Certifying the spin gap of 2,1,3-benzothiadiazole in the Pariser–Parr–Pople model

The molecule is C₆H₄N₂S, with the SMILES c1ccc2nsnc2c1. Its nine heavy atoms, numbered in that order, have one π orbital each, and the 10 bonds are 1–2–…–9, 1–9 and 4–8. The Hamiltonian is H = −t Σ hᵢⱼ + Σ εᵢnᵢ + U Σ nᵢ↑nᵢ↓ + Σ Vᵢⱼ(nᵢ − zᵢ)(nⱼ − zⱼ), where hᵢⱼ = Σσ (c†ᵢσ cⱼσ + h.c.) hops along a bond. Here t = 2.4 eV and U = 11.13 eV. The site energy εᵢ is −2 eV on nitrogens 5 and 7, −8 eV on sulfur 6, and 0 elsewhere. The core charge zᵢ is 2 on atom 6, and 1 elsewhere. The geometry is idealized as flat, with bonds of 1.4 Å and regular rings. The last sum has each pair of atoms once. At r Å apart, Vᵢⱼ is the Mataga–Nishimoto form U/(1 + Ur/14.4) rounded to 0.01 eV, which at the shortest distances gives 5.35 eV at 1.40 Å, 4.05 eV at 2.265 Å and 3.87 eV at 2.425 Å.

For 10 π electrons in this finite lattice model, E(S) is the lowest energy with total spin S. Which spin lies lowest, and by how much?

Bounds are rounded outwards (lower ones down, upper ones up). Gaps and percentages come from the rounded numbers.

The Hückel levels are −9.6888, −5.1231, −3.5493, −3.0651, −1.6764, 0.3400, 2.7370, 2.9023 and 5.1233 eV, so 10 free electrons close a shell below a gap of 2.0164 eV. Atom by atom, the frontier orbitals are (0.29, −0.29, −0.50, −0.05, 0.40, 0, −0.40, 0.05, 0.50) at −1.6764 eV and (0.25, 0.25, −0.28, −0.21, 0.52, −0.30, 0.52, −0.21, −0.28) at 0.3400 eV. The table has the first four of the five possible spins.

S | multiplets | free electrons | E(S) ≤ (Lanczos vector)
0 | 5,292 | −46.21 | −28.120
1 | 7,560 | −44.19 | −25.891
2 | 2,700 | −38.39 | −22.270
3 | 315 | −31.94 | −18.087

The trial states suggest Δ = E(1) − E(0) ≈ 2.229 eV, but a positive lower bound on Δ needs a lower bound on E(1) above −28.120 eV. We minimize ⟨H⟩ over moments for which ⟨A†B⟩ is a positive semidefinite matrix, and verify the dual solution in interval arithmetic. The sector enters as ⟨A†Z⟩ = 0 for Z = Σnᵢ − 10 and the total Sᶻ − S and S⁺, which annihilate a multiplet's top state. Moments are averaged over the symmetry (1↔2, 3↔9, 4↔8, 5↔7). Rung 0 draws A and B from 1, cᵢσ, nᵢ, nᵢ↑nᵢ↓, cᵢ↑cᵢ↓ and the spins Sᵢ, and each later rung adds a family, all together with adjoints, spin-rotated images and i ↔ j.

rung | added | moments | seconds | E(0) ≥ | E(1) ≥ | Δ ≥ | Δ ≤
0 | – | 146 and 263 | 0.3 | −37.470 | −34.438 | −6.318 | 11.579
1 | nᵢ↓cᵢ↑ on the 9 atoms | 202 and 375 | 0.4 | −30.925 | −29.016 | −0.896 | 5.034
2 | c†c and cc on all 36 pairs (the D, Q and G conditions) | 1110 and 2811 | 66 | −28.517 | −26.273 | 1.847 | 2.626
3 | Sᶻᵢcⱼ↑ + S⁻ᵢcⱼ↓ on the 10 bonds | 1267 and 3125 | 69 | −28.492 | −26.254 | 1.866 | 2.601
4 | nᵢcⱼ↑ on the 10 bonds | 1565 and 3734 | 73 | −28.456 | −26.220 | 1.900 | 2.565

Rung 2 is the first to prove Δ > 0, and the last bracket is 30% as wide as the expected gap. For the other spins, rung 1 without the condition on S⁺ gives E(S) ≥ −25.195 eV for all S ≥ 2. So the ground state is a singlet, and these bounds put every other spin at least 1.900 eV higher. The differences of each rung's two lower bounds, 1.909, 2.244, 2.238 and 2.236 eV from rung 1 on, are only estimates. At rung 1, a rotation-invariant mixture with only ⟨S²⟩ ≥ 2 has 202 moments and gives E(1) ≥ −30.925 eV, a loss of 1.909 eV. Keeping Sᶻ = 1 but dropping the condition on S⁺ gives −29.016 eV, with no loss at these digits.

Some uncertified moments at rung 4, beside the symmetry-averaged trial states', are:

moment | S = 0, optimum | S = 0, trial | S = 1, optimum | S = 1, trial
⟨Sᶻ₁⟩ | 0.000 | 0.000 | 0.073 | 0.068
⟨Sᶻ₃⟩ | 0.000 | 0.000 | 0.249 | 0.277
⟨Sᶻ₄⟩ | 0.000 | 0.000 | −0.021 | −0.026
⟨Sᶻ₅⟩ | 0.000 | 0.000 | 0.139 | 0.128
⟨Sᶻ₆⟩ | 0.000 | 0.000 | 0.120 | 0.106
⟨h₁₂⟩ | 1.080 | 1.067 | 1.320 | 1.379
⟨h₁₉⟩ | 1.329 | 1.366 | 0.817 | 0.768
⟨h₃₄⟩ | 0.996 | 0.968 | 0.918 | 0.891
⟨h₄₅⟩ | 1.037 | 1.045 | 1.053 | 1.093
⟨h₄₈⟩ | 1.014 | 1.066 | 0.976 | 0.998
⟨h₅₆⟩ | 1.155 | 1.169 | 0.932 | 0.960
electrons per orbital at −3.5493 | 1.934 | 1.943 | 1.871 | 1.882
electrons per orbital at −3.0651 | 1.837 | 1.853 | 1.789 | 1.809
electrons per orbital at −1.6764 | 1.861 | 1.872 | 1.129 | 1.109
electrons per orbital at 0.3400 | 0.333 | 0.312 | 0.875 | 0.843